Is there a gap in a qutrit chain with the move 02 ↔ 11 ↔ 22?

Each site of an infinite chain has the states |0⟩, |1⟩, |2⟩, and H = Σhᵢ, where hᵢ acts on 2 consecutive sites as 3P₁ + P₂, with orthogonal projectors on
P₁: |02⟩ − 3|11⟩ + 2|22⟩
P₂: the span of |10⟩, |12⟩, |20⟩
Bound Δ, the infimum of the positive spectrum over all finite defects and domain walls between zero-energy states.

All bounds are rounded outwards (lower ones down, upper ones up). The percentage width comes from the printed bounds, as does the percentage after “at least”, which is rounded down.

Up to period 3, the repeating pattern on which no term acts is 0.

Upper bounds. H maps a finite defect in such patterns only to other shapes and positions of it, and any positive level among these is at least Δ. A search of hundreds of defects for low levels gave this example:
- …000 1 000… cannot move. On it H = 1.

On 3 sites, h₁+h₂ splits the strings on which it acts into connected classes:
002 011 022 112 202 211 222: [[3,−9,6,0,0,0,0], [−9,27,−18,0,0,0,0], [6,−18,15,−9,0,0,6], [0,0,−9,41,0,0,−18], [0,0,0,0,17,−9,6], [0,0,0,0,−9,27,−18], [0,0,6,−18,6,−18,24]]/14, characteristic polynomial x²(1372x⁵ − 15092x⁴ + 58912x³ − 96600x² + 58833x − 8559), eigenvalues 0 (×2), 0.208, 0.900, 2.56, 3.02, …
010 (and 8 more with this spectrum): 1
020 110 220: [[17,−9,6], [−9,41,−18], [6,−18,26]]/14, eigenvalues 1 (×2), 4
021 102 111 122 221: [[3,0,−9,0,6], [0,17,−9,6,0], [−9,−9,54,−18,−18], [0,6,−18,26,0], [6,0,−18,0,12]]/14, characteristic polynomial x(x − 1)(196x³ − 1372x² + 2001x − 405), eigenvalues 0, 0.241, 1, 1.69, 5.06
120: 2

Lower bounds. Let εₘ be the least nonzero level of m consecutive terms with open ends. Terms more than 1 apart commute, so their products are ≥ 0, and ‖h‖ ≤ 3. Squaring the block and adding its translates, as Knabe did, then gives Δ ≥ (mεₘ − 3)/(m − 1), which no length below makes positive. More flexibly, a semidefinite program makes Σᵢⱼhᵢhⱼ/(m − |i − j|) − γΣhᵢ/m + Y⊗1 − 1⊗Y ≥ 0 on the block, where Y acts on the excited states of m − 1 terms, within each class of strings that they connect. Over all translates Y cancels and only distant products are missing, so H² ≥ γH and Δ ≥ γ.
m | largest matrix | εₘ ≥ | in the class of | unknowns in Y | γ | seconds
2 | 7 | 0.2079 | 002 | 4 | fails (≈ −1.6) | 0.03
3 | 19 | 0.00520 | 0002 | 41 | fails (≈ −0.041) | 0.07
4 | 47 | 0.00591 | 00002 | 359 | 0.986 | 0.5
5 | 135 | 0.00596 | 000002 | 2680 | 0.999999 | 7
6 | 355 | 0.00596 | 0000002 | – | not run | 0.4

What mattered at m = 4. Each version of that inequality is limited by a worst block state (uncertified), whose products at distance 0, 1, … add up to about the best γ, in units of its energy. With Y = 0 it has 2, 21, 56, 21% of its energy on successive terms, whereas Y forces equal shares.
version | % of its energy in the leading parts of h | products by distance | γ
Y = 0 | P₁: 61, P₂: 39 | 2.225, −2.930, 0.023, 0.008 | none
no products beyond distance 1 | P₂: 84, P₁: 16 | 1.328, −0.826 | 0.501
full | P₂: 98, P₁: 2 | 1.046, −0.105, 0.022, 0.024 | 0.986

So 0.999999 ≤ Δ ≤ 1, a width of under 0.001% of the upper bound. The level ε₆ ≤ 0.00597, with ≈0, <1, 3, 24, 41, 32% of its energy on successive terms, lies at least 99% below Δ: the ends put it inside the bulk gap.